Anharmonic zero-point energy of HSCl

In dimensionless normal coordinates q ∈ ℝ³, without rotational and Coriolis terms, model HSCl by H = Σωᵢ(pᵢ² + qᵢ²)/2 + V₃ + V₄ + Σqᵢ⁶, with pᵢ = −i∂ᵢ. In cm⁻¹, ω₁ = 2659 (S–H stretch), ω₂ = 913 (bend) and ω₃ = 516 (S–Cl stretch), and

V₃ = −278q₁³ + 233q₁q₂² − 57q₁q₂q₃ − 31q₂²q₃ − 24q₃³,
V₄ = 37q₁⁴ − 117q₁²q₂² − 2.1q₁²q₃² + 10q₂⁴ + 2.9q₂²q₃² + 1.7q₃⁴.

These are the leading terms, rounded, of a fit to B3LYP/def2-TZVPP gradients, and the sextic wall is added by hand. Bound the lowest eigenvalue E. All claims are about this model, not about experiment.

Bounds, including any figure marked "at least", are rounded outwards (lower ones down, upper ones up), and the threshold for t is rounded up. Widths and percentages come from the printed numbers.

The wall is needed. Without it, the potential along q = t(1, 1, 0) is 1786t² − 45t³ − 70t⁴, negative beyond t = 4.74, so a wave packet moved out there has arbitrarily low energy.

The harmonic ground state has energy 2044, plus ¾(37 + 10 + 1.7) + ¼(−117 − 2.1 + 2.9) = 7.475 from V₄ and 5.625 from the wall. So E ≤ 2057.1. At second order, V₃'s mean slopes lower this by 300.5²/5318 + 51.5²/1032 = 19.55, and its three-quantum states by 10.77 (7.27 from q₁³). The result, 2026.78, is no bound.

For polynomials Wᵢ(q), ‖(∂ᵢ + Wᵢ)ψ‖² ≥ 0 says that pᵢ² ≥ ∂ᵢWᵢ − Wᵢ². So E ≥ L if the potential plus Σωᵢ(∂ᵢWᵢ − Wᵢ²)/2 − L is a sum of squares. A semidefinite program finds W and a Gram matrix of size 20, which are then made exact and checked. The slack is the distance from L to the best upper bound, 2028.19, relative to the 28.9 by which the harmonic state lies above that.

terms in Wᵢ | coefficients | L | slack | time
linear | 12 | 1379.8 | 2240% | 100 ms
linear, and qᵢ², qᵢ³ | 18 | 1808.1 | 762% | 90 ms
any quadratic (without qᵢ³) | 30 | 1636.3 | 1360% | 100 ms
cubic in qᵢ and one other mode | 48 | 2008.8 | 67% | 100 ms
any cubic | 60 | 2023.5 | 16% | 200 ms

Ritz's method gives E ≤ 2038.08 with up to 2 quanta (10 states), 2028.32 with up to 4 quanta (35 states), 2028.21 with up to 6 quanta (84 states) and 2028.19 with up to 14 quanta (680 states).

The last certificate's largest terms are

W₁ ≈ 0.995q₁ − 0.102q₁² − 0.083 + 0.045q₂² − 0.025q₁q₂²
W₂ ≈ 0.989q₂ + 0.123q₁q₂ − 0.054q₁²q₂ − 0.026q₂q₃ − 0.017q₁q₃
W₃ ≈ 1.006q₃ − 0.069 − 0.045q₃² − 0.014q₁q₂ − 0.013q₂²

To first order, −278q₁³ calls for 3·(−278)/7977 = −0.10 as the coefficient of q₁² in W₁; the optimum has −0.10. The dual program is a relaxation: it minimizes the energy over moments of q that obey just these inequalities. The next table gives the fall in L when one Wᵢ alone is kept linear, and uncertified moments for linear W / cubic W / the best Ritz state.

mode | loss | ⟨q⟩ | ⟨q²⟩ | ⟨q⁴⟩
1 (2659) | 290 | −0.038 / 0.113 / 0.110 | 0.725 / 0.534 / 0.528 | 10.53 / 0.79 / 0.86
2 (913) | 10 | 0.045 / 0.0003 / 0.0003 | 1.083 / 0.510 / 0.507 | 22.03 / 0.81 / 0.76
3 (516) | 12 | 0.019 / 0.097 / 0.093 | 0.529 / 0.507 / 0.501 | 3.26 / 0.77 / 0.75

Of the first row's slack, the second row (one-mode terms) removes 66%, and the fourth (those and pairs of modes) 97%. For this model of HSCl, 2023.5 ≤ E ≤ 2028.19, a width of 0.23% of E. The harmonic value 2044 is too high by at least 15, and the second-order one is not excluded. With the wall raised from 1, the same methods give [2031.5, 2039.9] (width 8.4) at 3 and [2054, 2074] (width 20) at 10.

Gaps and ratios use the printed bounds unless stated. Intermediate decimals and uncertified values are each rounded from full precision. The final lower bound is the row 'any cubic', and needs its whole certificate, not just the terms printed.